Torsional levels of hydrogen peroxide

Let φ be the H–O–O–H dihedral angle of hydrogen peroxide (SMILES OO). In cm⁻¹, on 2π-periodic functions,

H = −(d/dφ)F(d/dφ) + V, F = 40.7 + 1.7 cos φ,
V = 809 + 1060 cos φ + 637 cos 2φ + 53 cos 3φ + 15 cos 4φ.

V was fitted to CCSD(T)/def2-TZVPP energies along a relaxed scan (rms error 0.6 cm⁻¹), and F to the inverse reduced moment of inertia; the rounded numbers define H. Let E₀ < E₁ < … be the levels whose states are even in φ. Bound the ground level E₀ and the spacings above it, and find what they prove about the shape of hydrogen peroxide. All claims are about this model, not about experiment.

Bounds, including derived ones, the tabulated min U and any figure marked "at least", are rounded outwards (lower ones down, upper ones up). Percentages come from the printed numbers.

Between 0° and 180°, V peaks at 0° (2574.0) and 180° (348.0). The well at 115° has V = 0.16 and V″ = 1662.9, so its harmonic quantum is √(2·39.979·1662.9) = 364.64 and its harmonic ground level 182.48.

For any S(φ), Barta's inequality with exp S gives E₀ ≥ min U, where U = V − (FS′)′ − FS′². A cosine series S makes U a polynomial in cos φ, whose minimum is checked by Sturm's theorem.

S = −2.39 cos φ − 1.1 cos 2φ gives U ≈ 589.8 + 740.3 cos φ + 570.1 cos 2φ + 265.9 cos 3φ + 118.0 cos 4φ + 2.1 cos 5φ, with the minima 135.7 at 86° and 135.0 at 129°.

S = −1.793 cos φ − 0.855 cos 2φ + 0.11 cos 3φ gives a U with the minima 140.8 at 96° and 140.8 at 135°.

S = −2.838 cos φ − 1.54 cos 2φ − 0.159 cos 3φ − 0.0851 cos 4φ gives a U with the minima 152.63 at 63°, 152.01 at 105° and 151.95 at 140°.

cosines in S | best min U found | distance to the upper bound 159.626019, relative to the zero-point energy 159 | time
1 | 0.1 | 100% | 60 ms
2 | 135.0 | 15% | 90 ms
3 | 140.7 | 12% | 100 ms
4 | 151.9 | 4.9% | 200 ms
6 | 156.9 | 1.7% | 300 ms
8 | 158.70 | 0.58% | 400 ms
12 | 159.534 | 0.058% | 0.98 s

Excited levels need another argument. Keep cos mφ for m ≤ M. Within the omitted waves H ≥ 39m², and only the first 4 of them couple back, so a finite matrix bounds every level from below. That floor passes E₁ only from m ≈ √(406.6/39) = 3.2. The upper ends are Ritz values, and the results after this table use M = 12.

M | E₀ | E₁ | time
4 | [157.3, 161.9] | [368, 421] | 6 ms
8 | [159.626008, 159.626040] | [406.63247, 406.63347] | 7 ms
12 | [159.626018, 159.626019] | [406.632675, 406.632676] | 10 ms

In this table Barta's bound with 4 cosines is passed at M = 4. The lowest harmonic level, 182.48, is too high by at least 22.

With E₁ in [406.632675, 406.632676], the spacing E₁ − E₀ is 247.00 to 247.01. The same truncation works in the other sector, where the bounds are subtracted before rounding. Among sin mφ, the lowest level is 16.173 to 16.174 above E₀. E₀ is about 188.4 below the lowest peak, at 180°.

Gaps and ratios use the printed bounds unless stated. Intermediate decimals and uncertified values are each rounded from full precision.